Three bosons on a ring with a well

Three bosons (ħ = m = 1) move in the continuum on a ring of circumference 16, with −8 ≤ x ≤ 8, in the potential v(x) = −0.5χ[−0.5, 0.5], where χ is 1 on its interval and 0 elsewhere. They have the Rydberg-dressed repulsion w(r) = 1/[1 + (r/2)⁶] along the chord r = (16/π)|sin(πΔx/16)|. E is the lowest level without flux. What does a flux Φ of half a quantum do?

Bounds, including those on w and one-particle levels, are rounded outwards (lower ones down, upper ones up). Tabulated gaps come from the printed numbers.

The lowest one-particle levels are:
Φ | orbital | free wavenumber | energy to first order in v | certified at least
0 | 1 | 0 | 0 − 0.031 | −0.096
0 | 2, 3 | ±(1/8)π | 0.077 − 0.031 ± 0.030 | 0.035, 0.076
0 | 4, 5 | ±(1/4)π | 0.308 − 0.031 ± 0.028 | 0.259, 0.305
½ | 1, 2 | ±(1/16)π | 0.019 − 0.031 ± 0.031 | −0.095, 0.019
Dropping w gives E ≥ −3 × 0.096 = −0.288, and w ≥ w(16/π) ≥ 0.003 for each of three pairs raises that to −0.279.

A preliminary trial state gives E ≤ 0.17. Bazley's inequality w ≥ P[P(w + c)⁻¹P]⁻¹P − c holds for any projection P and shift c > 0. If P keeps the orbital products with energy under the cutoff 0.17 + 3c, all others stay at or above 0.17, and a finite matrix gives the bound. Projected singly, the pairs in the orbitals (1,1,1), even or odd under exchange, would trade means for harmonic means:
pair | number | ⟨w⟩ | 1/⟨1/(w + 0.1)⟩ − 0.1
(1,1) even | 3 | 0.664 | 0.297
First order is about −0.288 + 3 × 0.664 ≈ 1.704. The cutoff 0.47 keeps 25 states and gives 0.151. The best trial state's main configurations in the first eight orbitals have these uncertified weights.
orbitals | energy | in that matrix's lowest state | in the best trial state
(1,1,2) | −2 × 0.096 + 0.035 = −0.157 | 0.3460 | 0.3268
(1,2,2) | −0.096 + 2 × 0.035 = −0.026 | 0.2369 | 0.2233
(1,3,3) | −0.096 + 2 × 0.076 = 0.056 | 0.1654 | 0.1570
(1,3,5) | −0.096 + 0.076 + 0.305 = 0.285 | 0.0494 | 0.0586
(1,2,4) | −0.096 + 0.035 + 0.259 = 0.198 | 0.0598 | 0.0555
(2,2,2) | 3 × 0.035 = 0.105 | 0.0275 | 0.0320
(2,3,5) | 0.035 + 0.076 + 0.305 = 0.416 | 0.0206 | 0.0316
all others | – | 0.0944 | 0.1152

Rayleigh–Ritz gives upper bounds, and gaps are relative to w's effect, 0.456.
c | cutoff | states | lower | upper | gap | time
0.1 | 0.47 | 25 | 0.151 | 0.198 | 10% | 50 ms
0.3 | 1.07 | 61 | 0.1623 | 0.1704 | 1.8% | 50 ms
0.7 | 2.27 | 157 | 0.1654 | 0.1692 | 0.83% | 70 ms
1.5 | 4.67 | 409 | 0.16764 | 0.16794 | 0.066% | 0.17 s
3 | 9.17 | 1051 | 0.167816 | 0.167860 | 0.0096% | 1.1 s
So 0.167816 ≤ E ≤ 0.167860. Even without w, the enclosures of the orbital energies would leave a gap of 3.5×10⁻⁵. The trial state has ⟨Σw⟩ ≈ 0.141 and largest natural occupations 1.689, 0.628, 0.508, 0.106.

The same method encloses the other state.
state | bound without w | main orbitals and weight | lower | upper | minus E
lowest level at Φ = ½ | −0.285 | (1,2,2), 52% | 0.192000 | 0.192043 | [0.024140, 0.024227]
The flux raises the ground state by between 0.024140 and 0.024227.

Other repulsions give:
w | ground state at Φ = 0 | at Φ = ½ | shift
0.1/[1 + (r/2)⁶] | [−0.12924, −0.12920] | [−0.10353, −0.10348] | [0.02567, 0.02576]
0.25/[1 + (r/2)⁶] | [−0.02252, −0.02247] | [0.01875, 0.01881] | [0.04122, 0.04133]
0.5/[1 + (r/2)⁶] | [0.07228, 0.07234] | [0.10917, 0.10922] | [0.03683, 0.03694]
1.5/[1 + (r/2)⁶] | [0.22790, 0.22801] | [0.24867, 0.24878] | [0.02066, 0.02088]